Exactly solvable pieces for the SU(3) Heisenberg model on the simplex-decorated NbO net, J = (1, 1, 1)

SU(3) spins, each with three colours, sit on the infinite NbO net with every site replaced by a fully connected group of sites, one for each of its bonds. Its 3D cell has twelve sites (A1 to A12), and A7(−1,−1,0) is A7 shifted by (−1,−1,0) cells. Each cell's 24 bonds form three symmetry classes:
class 1, J₁ = 1: A1–A3, A1–A4, A2–A3, A2–A4, A5–A6, A5–A8, A6–A7, A7–A8, A9–A10, A9–A12, A10–A11, A11–A12 (making squares)
class 2, J₂ = 1: A1–A2, A3–A4, A5–A7, A6–A8, A9–A11, A10–A12 (making dimers)
class 3, J₃ = 1: A1–A7(−1,−1,0), A2–A5, A3–A9, A4–A11(−1,0,−1), A6–A10(0,1,0), A8–A12(0,0,−1) (making dimers)
H = Σ J Pᵢⱼ counts each bond once, and Pᵢⱼ swaps two sites' colours. Bound the ground-state energy per site, e.

Decimal bounds are rounded outwards (lower ones down, upper ones up). Gaps and percentages come from the printed numbers.

Let pₖ be the mean of ⟨P⟩ over class k. The classes have 1, 1/2 and 1/2 bonds per site, so e = p₁ + (1/2)p₂ + (1/2)p₃. An operator inequality on a small piece, averaged over its symmetry copies, constrains p₁, p₂ and p₃ in any state. Minimizing e under such constraints gives a lower bound. A piece's sites are numbered as listed. The sum C of all swaps within a set equals Σ (column − row) over the boxes of its Young diagram, which has at most three rows, and subsets' diagrams combine by the Littlewood–Richardson rule. Diagrams are given by row lengths, in the order of the C terms.

Single bonds allow −1 ≤ p₁, p₂, p₃ ≤ 1, so e ≥ −2, with the optimum p = (−1, −1, −1).

Stars.
(a) On the four-arm star {A1, A2, A3, A4, A7(−1,−1,0)}, P₁₂+P₁₃+P₁₄+P₁₅ = C(1…5) − C(2…5) has minimum −2, at [2,2,1] [2,2] (C = −2, 0) and [3,1,1] [3,1] (C = 0, 2), and next −1, at [4,1] [4] (C = 5, 6). Its bonds 1–3, 1–4 (class 1), 1–2 (class 2) and 1–5 (class 3) give 2p₁ + p₂ + p₃ ≥ −2, which the last optimum's −4 violates.
By (a), e = (1/2)(2p₁ + p₂ + p₃) ≥ −1, now at p = (0, −1, −1).

Simplices.
(b) On the tetrahedron {A1, A2, A3, A4}, P₁₂+P₁₃+P₁₄+P₂₃+P₂₄+P₃₄ = C(1…4) has minimum −2, at [2,1,1], and next 0, at [2,2]. Its bonds 1–3, 1–4, 2–3, 2–4 (class 1) and 1–2, 3–4 (class 2) give 4p₁ + 2p₂ ≥ −2, which the last optimum's −2 just meets.
They gain nothing, as p = (0, −1, −1) still satisfies the one inequality kept for these pieces.

Complete multipartite pieces.
(c) On the square {A1, A2, A3, A4} (opposite corners first), P₁₃+P₁₄+P₂₃+P₂₄ = C(1…4) − C(3,4) − C(1,2) has minimum −2, at [2,1,1] [2] [1,1] (C = −2, 1, −1) and [2,2] [2] [2] (C = 0, 1, 1), up to swapping like groups of sites, and next 0, for example at [2,1,1] [1,1] [1,1] (C = −2, −1, −1). Its four bonds of class 1 give 4p₁ ≥ −2, which the last optimum's 0 satisfies.
They gain nothing, as p = (0, −1, −1) still satisfies both inequalities kept for these pieces. The other is 2p₁ + 2p₂ ≥ −2, from equal weights on the square {A1, A3, A2, A4} (opposite corners first).

Pieces with weighted inner bonds.
(d) On the 5-site piece {A1, A7(−1,−1,0), A2, A3, A4}, 3(P₁₂+P₁₃+P₁₄+P₁₅) + 2(P₃₄+P₃₅+P₄₅) = 3C(1…5) − 3C(2…5) + 2C(3…5) has minimum −6, at [2,2,1] [2,1,1] [1³] (C = −2, −2, −3), [2,2,1] [2,2] [2,1] (C = −2, 0, 0) and [3,1,1] [3,1] [2,1] (C = 0, 2, 0), and next 0. Its bonds 1–4, 1–5, 3–4, 3–5 (class 1), 1–3, 4–5 (class 2) and 1–2 (class 3), counted with their weights, give 10p₁ + 5p₂ + 3p₃ ≥ −6, which the last optimum's −8 violates.
By p₃ ≥ −1 and (d), e = (1/5)p₃ + (1/10)(10p₁ + 5p₂ + 3p₃) ≥ −1/5 − 3/5 = −4/5, now at p = (1/5, −1, −1).

Trial states give upper bounds.
A group of n sites, antisymmetrized in n colours, has P = −1 inside. Between groups of n and m sites with s colours in common, ⟨P⟩ = s/(nm).
Colour {A1, A4} with 1,2, {A2, A3} with 1,3, {A5, A8} with 1,2, {A6, A7} with 1,3, {A9, A10} with 1,2 and {A11, A12} with 1,3, and repeat in every cell. Then p₁ = (6 × (−1) + 6 × 1/4)/12 = −3/8, p₂ = 1/4 and p₃ = 1/4, so e ≤ −1/8 = −0.125.
Colour {A1, A3, A4} with 1,2,3, {A2, A5} with 1,2, {A6, A7, A8} with 1,2,3, {A9, A11, A12} with 1,2,3 and {A10} with 1, and repeat in every cell. Then p₁ = (6 × (−1) + 6 × 1/3)/12 = −1/3, p₂ = (3 × (−1) + 3 × 1/3)/6 = −1/3 and p₃ = (−1 + 5 × 1/3)/6 = 1/9, so e ≤ −4/9 < −0.4444.
Random colours have e = 2/3, and the second state gains 10/9 on that.

Each row keeps the pieces above it, except in the last column. Gaps run from the exact fractions above to the −4/9 of the second state, relative to that gain.
pieces added | inequalities kept for these pieces (the strongest for each left side) | e ≥ | gap | e ≥ from these and single bonds
single bonds | 6 | −2.0000 | 140% | −2.0000
stars | 8 | −1.0000 | 50% | −1.0000
simplices | 1 | −1.0000 | 50% | −1.0000
complete multipartite pieces | 2 | −1.0000 | 50% | −1.2500
pieces with weighted inner bonds | 21 | −0.8000 | 32% | −0.8000
The last column also rests on:
  for simplices, e = (1/2)p₃ + (1/4)(4p₁ + 2p₂) ≥ −1/2 − 1/2 = −1
  for complete multipartite pieces, e = (1/2)p₃ + (1/8)(4p₁) + (1/4)(2p₁ + 2p₂) ≥ −1/2 − 1/4 − 1/2 = −5/4
Of the inequalities kept in all rows together, 27 aren't printed above, as no bound in the table needs them.

So −0.8000 ≤ e ≤ −0.4444. The second state leaves slack 10/9 in p₃ ≥ −1 and 4/3 in (d). Multiplied by 1/5 and 1/10, that is 62.5% and 37.5% of the gap of 16/45. With e ≤ −4/9, single bonds and the lettered inequalities force −0.500 ≤ p₁ ≤ 0.556; p₃ ≤ 0.112.

With unweighted pieces alone, the bound depends on the number of colours as follows:
colours | inequalities that decide | e ≥
2 | 2p₁ + p₂ + p₃ ≥ −1 (four-arm star) | −1/2
3 | 2p₁ + p₂ + p₃ ≥ −2 (four-arm star) | −1
4 | 2p₁ + p₂ + p₃ ≥ −3 (four-arm star) | −3/2
5, 6 or 8 | p₁ ≥ −1 (bond); p₂ ≥ −1 (bond); p₃ ≥ −1 (bond) | −2